Order of two Bloch levels at k = (0, 1, 1/2) in a rhombohedral lattice with space group R3̄m

A particle in the infinite continuum has H = −∇² + V, with

V = 0.8 C₁
C₁ = cos(x + z) + cos(y − z) + cos(x − y − z)

The coordinates are the phases bᵢ·r of the conventional cell's reciprocal basis, so ∇² = ∂x² + ∂x∂y + ∂y² + 0.75∂z², with energies in units of ħ²b₁²/2m. Reciprocal vectors G = (h, j, l) have integer entries with j + l − h divisible by 3, and |G|² = h² + hj + j² + 0.75l².

At Bloch vector k = (0, 1, 1/2), sector A is even under (x, y, z) → (−x, −y, −z), and odd under (−x + y, y, z). Sector B is even under (−y, −x, z) and (−x, −x + y, −z). Bound their lowest levels, E_A and E_B, and Δ = E_B − E_A.

Bounds are rounded outwards (lower ones down, upper ones up). Percentages and bounds on Δ come from the printed numbers.

Term by term, V ≥ v = −(0.8×3) = −2.4.

Sector A has symmetrized waves of kinetic energy 1.1875, 4.1875, 4.6875, …, of which eight are needed.

function | kinetic energy t | mean square
f₁ = cos(x − z/2) − cos(x − y + z/2) | 1.1875 | 1
f₂ = cos(2x + z/2) − cos(2x − 2y − z/2) | 4.1875 | 1
f₃ = sin(2x − y) sin(3z/2) | 4.6875 | 1/4
f₄ = cos(x − 2y − 3z/2) − cos(x + y + 3z/2) | 4.6875 | 1
f₅ = cos(x − 2y + 3z/2) − cos(x + y − 3z/2) | 4.6875 | 1
f₆ = cos(3x − 2y + z/2) − cos(3x − y − z/2) | 7.1875 | 1
f₇ = cos(2x − 3y + z/2) − cos(2x + y − z/2) | 7.1875 | 1
f₈ = cos(3x + 3z/2) − cos(3x − 3y − 3z/2) | 10.6875 | 1

C₁f₁ = −(1/2) f₁ + (1/2) f₂ + f₃ − (1/2) f₅
Vf₁ = −0.4 f₁ + 0.4 f₂ + 0.8 f₃ − 0.4 f₅
C₁f₂ = (1/2) f₁ − f₃ − (1/2) f₄ − (1/2) f₆ − (1/2) f₇ + (1/2) f₈
Vf₂ = 0.4 f₁ − 0.8 f₃ − 0.4 f₄ − 0.4 f₆ − 0.4 f₇ + 0.4 f₈

So f₁ has energy θ = 1.1875 − 0.4 = 0.7875, and squared couplings (after normalization) w₂ = 0.4² = 0.16, w₃ = 0.8²/4 = 0.16 and w₅ = 0.4² = 0.16. Orthogonal to f₁ and f₂, H ≥ t + v ≥ 4.6875 − 2.4 = 2.2875. So E = 0.533 is a lower bound if the Schur complement of H − E on f₁ and f₂ is nonnegative. Each other function lowers that by at most the product of its couplings over t + v − E, which leaves [[a, b], [b, c]], with
a = 0.2545 − 0.32/1.7545 ≥ 0.0721
c = 3.6545 − 0.32/1.7545 − 0.32/4.2545 − 0.16/7.7545 ≥ 3.3762
|b| = |0.4 + 0.16/1.7545| ≤ 0.4912
As a > 0 and ac ≥ b², E_A ≥ 0.533. From above, f₁ + u f₂ has energy (0.7875 + 0.8 u + 4.1875 u²)/(1 + u²), and u = −0.12 gives E_A ≤ 0.742.

Sector B starts at t = 1.1875, 1.6875, 4.1875, …, of which five are needed.

function | t | mean square
g₁ = cos(x − z/2) + cos(y + z/2) + cos(x − y + z/2) | 1.1875 | 3/2
g₂ = cos(3z/2) | 1.6875 | 1/2
g₃ = cos(2x + z/2) + cos(2y − z/2) + cos(2x − 2y − z/2) | 4.1875 | 3/2
g₄ = [cos(2x − y) + cos(x − 2y) + cos(x + y)] cos(3z/2) | 4.6875 | 3/4
g₅ = cos(x + 5z/2) + cos(y − 5z/2) + cos(x − y − 5z/2) | 5.6875 | 3/2

C₁g₁ = g₁ + (3/2) g₂ + (1/2) g₃ + g₄
Vg₁ = 0.8 g₁ + 1.2 g₂ + 0.4 g₃ + 0.8 g₄
C₁g₂ = (1/2) g₁ + (1/2) g₅
Vg₂ = 0.4 g₁ + 0.4 g₅

Here θ = 1.1875 + 0.8 = 1.9875, and w₂ = 1.2²/3 = 0.48, w₃ = 0.4² = 0.16 and w₄ = 0.8²/2 = 0.32. Keeping g₁ and g₂, with E = 0.84 below 4.1875 − 2.4:
a = 1.1475 − 0.16/0.9475 − 0.32/1.4475 ≥ 0.757
c = 0.2825 − 0.16/2.4475 ≥ 0.217
b = 0.4
As a > 0 and ac ≥ b², E_B ≥ 0.84. From above, g₁ + u g₂ has energy (1.9875 + 0.8 u + 0.5625 u²)/(1 + (1/3) u²), and u = −2.1 gives E_B ≤ 1.13.

So far 0.098 ≤ Δ ≤ 0.597, which already puts A lower. Now let P project on a sector's n functions of least kinetic energy, listed above or not. Ritz's upper bound ignores the rest. Schur's lower bound keeps the couplings to them, but lowers V to −2.4 among them. Aronszajn's lowers W = V + 2.4 ≥ 0 to WP(PWP)⁻¹PW, and also bounds the second level, which Temple's inequality needs.

sector | n | Ritz (upper) | Schur | Aronszajn | Temple | (upper − best lower)/splitting | time
A | 1 | 0.79 | 0.48 | 0.52 | 0.35 | 76% | 4 ms
A | 5 | 0.6523 | 0.6450 | 0.6457 | 0.6396 | 1.9% | 3 ms
A | 11 | 0.64816 | 0.64732 | 0.64734 | 0.64592 | 0.23% | 4 ms
A | 27 | 0.64748331 | 0.64748251 | 0.64748252 | 0.64747874 | 0.00022% | 5 ms
B | 1 | 1.99 | −0.89 | −0.74 | no bound | 767% | 4 ms
B | 3 | 1.11 | 0.91 | 0.93 | 0.68 | 51% | 4 ms
B | 7 | 1.0051 | 1.0028 | 1.0029 | 0.9935 | 0.62% | 4 ms
B | 17 | 1.0033691 | 1.0033628 | 1.0033630 | 1.0033021 | 0.0017% | 3 ms

Hence 0.35587969 ≤ Δ ≤ 0.35588658, and A is lower. Among all the levels at this k (uncertified), E_A is shared by bands 2 and 3 and E_B is band 4.

First-order perturbation theory gives Δ = 1.2. Second order gives 0.7875 − 0.16/3 − 0.32/3.5 ≈ 0.6427 for A, which is provably too low, by about 1.3% of |Δ|. For B it gives 1.9875 − 0.48/0.5 − 0.16/3 − 0.32/3.5 ≈ 0.8827, which is provably too low, by about 34% of |Δ|.

Against E_B ≈ 1.003364 (from a more precise calculation), at n = 7 the Ritz value, 1.005049, is 0.001685 too high and the Schur bound, 1.002820, is 0.000544 too low. The omitted part of the state has mean kinetic energy 11 and mean potential −0.2 (uncertified), where the bound assumes −2.4. Giving every omitted function the least of their kinetic energies, 10.1875, makes the Schur bound 1.002638, which multiplies its error by 1.3.